Two-electron density-matrix bounds for hydrogen selenide (H₂Se), (8e, 6o)

The model geometry is C2v, with these bond lengths in Å: each Se–H 1.47. Angle: H1–Se–H2 91°. H is the Coulomb Hamiltonian of 8 electrons in the 6 natural orbitals of a ¹A₁ CASSCF/cc-pVTZ solution, with 14 inner orbitals (7 a₁, 1 a₂, 3 b₁, 3 b₂) kept full. This finite model is defined by its integrals in double precision, and its lower bounds say nothing about the continuum.

Orbitals (C2v labels; main atomic weights):
1 (b₁): Se 4pπ
2 (a₁): on Se; Se 4s 86%, H 1s 11%
3 (a₁): σ(Se–H); Se 4p 65%, H 1s 34%
4 (b₂): σ(Se–H); Se 4p 49%, H 1s 49%
5 (b₂): σ*(Se–H); Se 4p 50%, H 1s 48%
6 (a₁): σ*(Se–H); H 1s 49%, Se 4p 32%

The determinant Φ with occupations |222200⟩ lies at −2401.0476 hartree. E is H's lowest singlet eigenvalue, in millihartree (mEh) from there, and −E will be called the correlation energy. How closely does each positivity condition bound E, and what does it forbid?

Energy bounds are rounded outwards (lower ones down, upper ones up). The gaps and percentages that follow come from the printed numbers, and are rounded down where marked ≥.

⟨H⟩ is linear in the one- and two-electron density matrices (the moments), so its minimum under conditions that every state obeys is a lower bound, here certified in interval arithmetic. The minimizing moments are called the optimum. With annihilators a, occupations n = a†a and their total N, ⟨B†B⟩ ≥ 0 for any linear combination B of monomials aa (D), a†a† (Q) or a†a (G). For aaa (T1) or a†aa (T2), the three-electron terms cancel in ⟨B†B + BB†⟩ ≥ 0. The moments are spin-invariant, and obey the sum rules ⟨X(N − 8)⟩ = ⟨XS_z⟩ = 0 for X = 1 or a†a. So the 8 electrons form 10 singlet and 18 triplet pairs, and the 4 holes 3 and 3. The 135 distinct moments fill blocks of these sizes.
operators | A₁ | A₂ | B₁ | B₂
D, Q, spin 0 | 10 | 2 | 3 | 6
D, Q, spin 1 | 4 | 2 | 3 | 6
G, spin 0 | 14 | 4 | 6 | 12
G, spin 1 | 14 | 4 | 6 | 12
T1, spin 1/2 | 23 | 12 | 13 | 22
T1, spin 3/2 | 4 | 6 | 4 | 6
T2, spin 1/2 | 72 | 36 | 40 | 68
T2, spin 3/2 | 27 | 18 | 17 | 28

H couples Φ by V = 123 mEh to a function with occupations |221111⟩ that lies Δ = 1279 above it, so those two alone reach about Δ/2 − √(V² + Δ²/4) = −12. Full CI (37 ¹A₁ functions) gives a state Ψ with the leading weights |222200⟩ 0.969, |221111⟩ 0.012, |222020⟩ 0.0065, |220220⟩ 0.0037, |220202⟩ 0.0030, |222002⟩ 0.0029 and occupations 1.999, 1.997, 1.973, 1.969, 0.036, 0.026. Ψ proves E ≤ −36.8909 and is numerically exact, so a lower bound's gap to that is its own slack. Among cheaper upper bounds, CISD (18 functions) gives −36.33 and CISDT (29 functions) gives −36.37.

In the ladder, Pauli caps each spin orbital at one electron. An eigenvalue is the least value of a condition's mean square over B with coefficients of norm 1, and the last column has those below −10⁻⁵ of the next two conditions, at each optimum.
conditions | E ≥ | gap | gap over −E | seconds | eigenvalues
D | −3274 | 3237.1091 | 8775% | 0.01 | Q −2.7, G −11
D+Pauli | −2009 | 1972.1091 | 5346% | 0.01 | Q −1.0, G −6.0
DQ | −51.14 | 14.2491 | 39% | 0.02 | G −0.084, T1 −0.037
DG | −46.20 | 9.3091 | 25% | 0.03 | Q −0.034, T1 −0.016
DQG | −37.987 | 1.0961 | 3.0% | 0.04 | T1 −0.00090, T2 −0.0023
DQG+T1 | −37.427 | 0.5361 | 1.5% | 0.07 | T2 −0.0010
DQG+T2 | −36.8947 | 0.0038 | 0.010% | 0.2 | –
DQG+T1+T2 | −36.8945 | 0.0036 | 0.0098% | 0.2 | –

D alone lets orbital 4 [σ(Se–H)] hold 3.55 electrons, and Pauli closes 39% of the D gap.

The D+Pauli optimum violates Q, for example on orbital 4 [σ(Se–H)]. For B = a†₄↑a†₄↓, B†B = (1−n₄↑)(1−n₄↓) = 1 − n₄↑ − n₄↓ + n₄↑n₄↓ has the mean 0.010 in Ψ, but −1.000 in that optimum. In all, Q closes 99.3% of the D+Pauli gap. Imposing this inequality alone gives E ≥ −1991, or 0.9% of the gain from Q.

The DQ optimum violates G, for example on orbitals 3, 4 [σ(Se–H)]. Take B₁ = a†₄↑a₃↓ and B₂ = a†₃↑a₄↓.
rounded mean of | Ψ | DQ
B₁†B₁ = n₃↓(1−n₄↑) = n₃↓ − n₃↓n₄↑ | 0.009 | 0.000
B₂†B₂ = (1−n₃↑)n₄↓ = n₄↓ − n₃↑n₄↓ | 0.007 | 0.000
B₁†B₂ = a†₃↓a₄↑a†₃↑a₄↓ = −a†₃↑a†₃↓a₄↓a₄↑ | −0.008 | −0.014
For B = B₁ + B₂, the last column gives ⟨B†B⟩ = 0.000 + 0.000 − 2×0.014 = −0.028, against 0.000 in Ψ. In all, G closes 92% of the DQ gap. Imposing this 2×2 block alone gives E ≥ −47.49, or 28% of the gain from G. All of G on these 2 orbitals gives E ≥ −44.44, or 51% of that gain.

The DG optimum violates Q, for example on orbitals 2 [on Se], 4 [σ(Se–H)] and 5 [σ*(Se–H)]. Take B₁ = a†₅↑a†₅↓, B₂ = a†₄↑a†₄↓ and B₃ = a†₂↑a†₂↓.
rounded mean of | Ψ | DG
B₁†B₁ = (1−n₅↑)(1−n₅↓) = 1 − n₅↑ − n₅↓ + n₅↑n₅↓ | 0.976 | 0.974
B₂†B₂ = (1−n₄↑)(1−n₄↓) = 1 − n₄↑ − n₄↓ + n₄↑n₄↓ | 0.010 | 0.006
B₃†B₃ = (1−n₂↑)(1−n₂↓) = 1 − n₂↑ − n₂↓ + n₂↑n₂↓ | 0.001 | 0.002
B₁†B₂ = a₅↓a₅↑a†₄↑a†₄↓ = a†₄↑a†₄↓a₅↓a₅↑ | −0.080 | −0.098
B₁†B₃ = a₅↓a₅↑a†₂↑a†₂↓ = a†₂↑a†₂↓a₅↓a₅↑ | −0.026 | −0.074
B₂†B₃ = a₄↓a₄↑a†₂↑a†₂↓ = a†₂↑a†₂↓a₄↓a₄↑ | 0.003 | −0.002
For B = B₁ + 4B₂ + 4B₃, the last column gives ⟨B†B⟩ = 0.974 + 16×0.006 + 16×0.002 − 8×0.098 − 8×0.074 − 32×0.002 = −0.338, against 0.400 in Ψ. In all, Q closes 88% of the DG gap. Imposing this 3×3 block alone gives E ≥ −44.37, or 22% of the gain from Q. All of Q on these 3 orbitals gives E ≥ −44.03, or 26% of that gain.

The DQG optimum violates T1, for example on orbitals 3, 4 [σ(Se–H)] and 6 [σ*(Se–H)]. Take B₁ = a₆↑a₄↓a₄↑ and B₂ = a₆↑a₃↓a₃↑ (braces are anticommutators).
rounded mean of | Ψ | DQG
{B₁†, B₁} = n₄↑n₄↓n₆↑ + (1−n₄↑)(1−n₄↓)(1−n₆↑) = 1 − n₄↑ − n₄↓ − n₆↑ + n₄↑n₄↓ + n₄↑n₆↑ + n₄↓n₆↑ | 0.0104 | 0.0112
{B₂†, B₂} = n₃↑n₃↓n₆↑ + (1−n₃↑)(1−n₃↓)(1−n₆↑) | 0.0072 | 0.0046
{B₁†, B₂} = [n₆↑ + (1−n₆↑)]a†₄↑a†₄↓a₃↓a₃↑ = a†₄↑a†₄↓a₃↓a₃↑ | 0.0078 | 0.0077
In the last column the cross term's size exceeds the Cauchy–Schwarz limit √(0.0112×0.0046) = 0.0072. For B = 2B₁ − 3B₂, ⟨B†B + BB†⟩ = 4×0.0112 + 9×0.0046 − 12×0.0077 = −0.0062, against 0.0128 in Ψ. In all, T1 closes 51% of the DQG gap. Imposing this 2×2 block alone gives E ≥ −37.931, or 10% of the gain from T1. All of T1 on these 3 orbitals gives E ≥ −37.931, or 10% of that gain.

The DQG optimum violates T2, for example on orbitals 3, 4 [σ(Se–H)] and 5, 6 [σ*(Se–H)]. Take B₁ = a†₅↓a₆↑a₄↑ and B₂ = a†₆↓a₆↑a₃↑.
rounded mean of | Ψ | DQG
{B₁†, B₁} = n₄↑(1−n₅↓)n₆↑ + (1−n₄↑)n₅↓(1−n₆↑) = n₅↓ − n₄↑n₅↓ + n₄↑n₆↑ − n₅↓n₆↑ | 0.0104 | 0.0113
{B₂†, B₂} = n₃↑n₆↑(1−n₆↓) + (1−n₃↑)(1−n₆↑)n₆↓ | 0.0062 | 0.0050
{B₁†, B₂} = −[n₆↑ + (1−n₆↑)]a†₄↑a†₆↓a₅↓a₃↑ = −a†₄↑a†₆↓a₅↓a₃↑ | 0.0076 | 0.0082
In the last column the cross term's size exceeds the Cauchy–Schwarz limit √(0.0113×0.0050) = 0.0075. For B = 2B₁ − 3B₂, ⟨B†B + BB†⟩ = 4×0.0113 + 9×0.0050 − 12×0.0082 = −0.0082, against 0.0062 in Ψ. In all, T2 closes 99.7% of the DQG gap. Imposing this 2×2 block alone gives E ≥ −37.890, or 8.9% of the gain from T2. All of T2 on these 4 orbitals gives E ≥ −37.684, or 28% of that gain.

The DQG+T1 optimum violates T2, for example on orbitals 5, 6 [σ*(Se–H)]. For B = a†₆↓a₆↑a₅↑, {B†, B} = n₅↑n₆↑(1−n₆↓) + (1−n₅↑)(1−n₆↑)n₆↓ = n₆↓ + n₅↑n₆↑ − n₅↑n₆↓ − n₆↑n₆↓ has the mean 0.00001 in Ψ, but −0.00018 in that optimum. In all, T2 closes 99.3% of the DQG+T1 gap. Imposing this inequality alone gives E ≥ −37.396, or 5.8% of the gain from T2. All of T2 on these 2 orbitals gives E ≥ −37.396, or 5.8% of that gain.

The optima's moments, here and above, are uncertified. In this selection, n with no arrow counts both spins, and S is an orbital's spin.
rounded mean of | Ψ | DQG+T1+T2 | DQG+T1 | DQG | DQ
n₁ | 1.999 | 1.999 | 1.998 | 1.998 | 1.998
n₂ | 1.997 | 1.997 | 1.997 | 1.997 | 1.995
n₃ | 1.973 | 1.973 | 1.973 | 1.973 | 1.965
n₄ | 1.969 | 1.969 | 1.969 | 1.968 | 1.965
n₅ | 0.036 | 0.036 | 0.037 | 0.038 | 0.042
n₆ | 0.026 | 0.026 | 0.027 | 0.027 | 0.035
a†₅↑a†₅↓a₄↓a₄↑ | −0.080 | −0.080 | −0.081 | −0.088 | −0.099
a†₅↑a†₅↓a₃↓a₃↑ | −0.061 | −0.061 | −0.058 | −0.053 | −0.072
a†₆↑a†₆↓a₃↓a₃↑ | −0.055 | −0.055 | −0.055 | −0.062 | −0.089
S₅·S₆ | −0.009 | −0.009 | −0.009 | −0.008 | −0.006
S₃·S₄ | −0.009 | −0.009 | −0.009 | −0.009 | −0.008

So −36.8945 ≤ E ≤ −36.8909. CISD provably holds at least 36.33/37.987 ≥ 95.6% of the correlation energy by DQG, and 36.33/36.8945 ≥ 98.4% by DQG+T1+T2.